One electron on the bare nuclei of C₅H₄ClN (SMILES Clc1cccnc1)

The 11 nuclei of C₅H₄ClN are fixed by this idealized Z-matrix, in bohr and degrees:
Cl1
C2 Cl1 3.25
C3 C2 2.65 Cl1 121
C4 C3 2.65 C2 119 Cl1 180
C5 C4 2.6 C3 118 C2 0
N6 C5 2.55 C4 124 C3 0
C7 N6 2.55 C5 117 C4 0
H8 C3 2.05 C2 121 Cl1 0
H9 C4 2.05 C3 121 C2 180
H10 C5 2.05 C4 121 C3 180
H11 C7 2.05 C2 121 Cl1 0
One nonrelativistic electron in ℝ³ has H = −½Δ − Σ Zᵢ/rᵢ in atomic units. We enclose the deepest levels of this ion, C₅H₄ClN⁵⁷⁺.

Bounds are rounded outwards (lower ones down, upper ones up). Percentages come from the printed numbers.

Near a nucleus Z, the other 10 attract by Φ + U₁ + U₂ + …, where the multipole Uₗ has the angular mean square (Mₗrˡ)²/(2l+1), so M₁ is the field. Its 1s level should be near e = −Z²/2 − Φ. Distances are shown rounded, but all sums use them unrounded.
Cl1: Φ = 6/3.25 + 6/5.14 + 6/7.58 + 6/8.40 + 7/7.51 + 6/5.10 + 1/5.48 + 1/9.24 + 1/10.5 + 1/5.42 ≈ 7.198, so e ≈ −151.698. The fields, 0.57 from C2, 0.23 from C7, 0.23 from C3, 0.12 from N6 and 6 more, combine to M₁ = 1.35; M₂ = 0.279 and M₃ = 0.066.

Cutting space into disjoint balls and their exterior, with Neumann conditions, lowers every level. For a nucleus alone in a ball of radius d, the slopes of hydrogen's regular s and p solutions at Zd give floors, in units of Z²: Cl (d = 0.9) has its first two levels above −0.501×289 and −0.126×289; N (d = 0.7) has no level under −0.508×49; C (d = 0.7) has no level under −0.522×36; H (d = 0.6) has no level under −2.557. In Cl1's ball the others attract by at most Σ Z/(distance − 0.9) ≈ 6/2.35 + 6/4.24 + 6/6.68 + 6/7.50 + 7/6.61 + 6/4.20 + 1/4.58 + 1/8.34 + 1/9.55 + 1/4.52, which rounds up to 8.9. The exterior's potential is harmonic, so it is lowest on some ball's surface. For each ball, here are that attraction, the floors under its first two levels, and the floor under the potential on its surface.
ball | others | first | second | surface
Cl1 | 8.9 | −153.7 | −45.4 | −27.8
C2 | 18.6 | −37.4 | – | −27.2
C3 | 16.1 | −34.9 | – | −24.7
C4 | 15.0 | −33.8 | – | −23.6
C5 | 15.2 | −34.0 | – | −23.8
N6 | 14.4 | −39.3 | – | −24.4
C7 | 16.7 | −35.5 | – | −25.3
H11 (the worst H) | 15.0 | −17.6 | – | −16.7
So at most one level lies under ρ = −45.4, set by Cl1's second level, and the ground energy is at least −153.7, against −1682 for the united atom. The balls tried give no ρ a full hartree above the 1s levels of C and N, so those aren't enclosed.

With that count, Temple's lower bound lies about σ²/(−45.4 − e) under the energy of a trial function with variance σ². A plain 1s has σ² ≈ M₁²/Z² + 9M₂²/2Z⁴ + 45M₃²/Z⁶. The factor 1 + Σ Uₗ(1/(lZ²) + r/((l+1)Z)), over l ≤ L, cancels those multipoles and gains about 9M₁²/4Z⁴ + 15M₂²/2Z⁶ + 525M₃²/8Z⁸.
Cl1: σ² ≈ 1.35²/289 + 0.279²/18560 + 0.066²/536390 ≈ 0.0063, and with every remainder bounded it is at most 0.0063, costing 0.0063/106 = 5.9×10⁻⁵. Polarizing gains 4.9×10⁻⁵ + 2.4×10⁻⁸ + 4.1×10⁻¹¹, and leaves σ² ≤ 4.6×10⁻⁶, 2.7×10⁻⁸, 1.8×10⁻⁸ for L = 1, 2, 3.

Temple's and Ritz's bounds take 0.1 s of interval arithmetic. The table has the level's enclosure without polarization, its widths before rounding as L grows, and the best enclosure.
level | near | L=0 | widths at L=1, 2, 3 | best | width/Φ
1 | Cl1 | [−151.698121, −151.698060] | 4×10⁻⁸, 2×10⁻¹⁰, 2×10⁻¹⁰ | [−151.698109840, −151.698109839] | 1×10⁻⁸%

To more digits Cl1's e is in [−151.6980610, −151.6980609], so level 1 lies between 4.88×10⁻⁵ and 4.90×10⁻⁵ below it. The balls' −153.7 was 1.3% too low.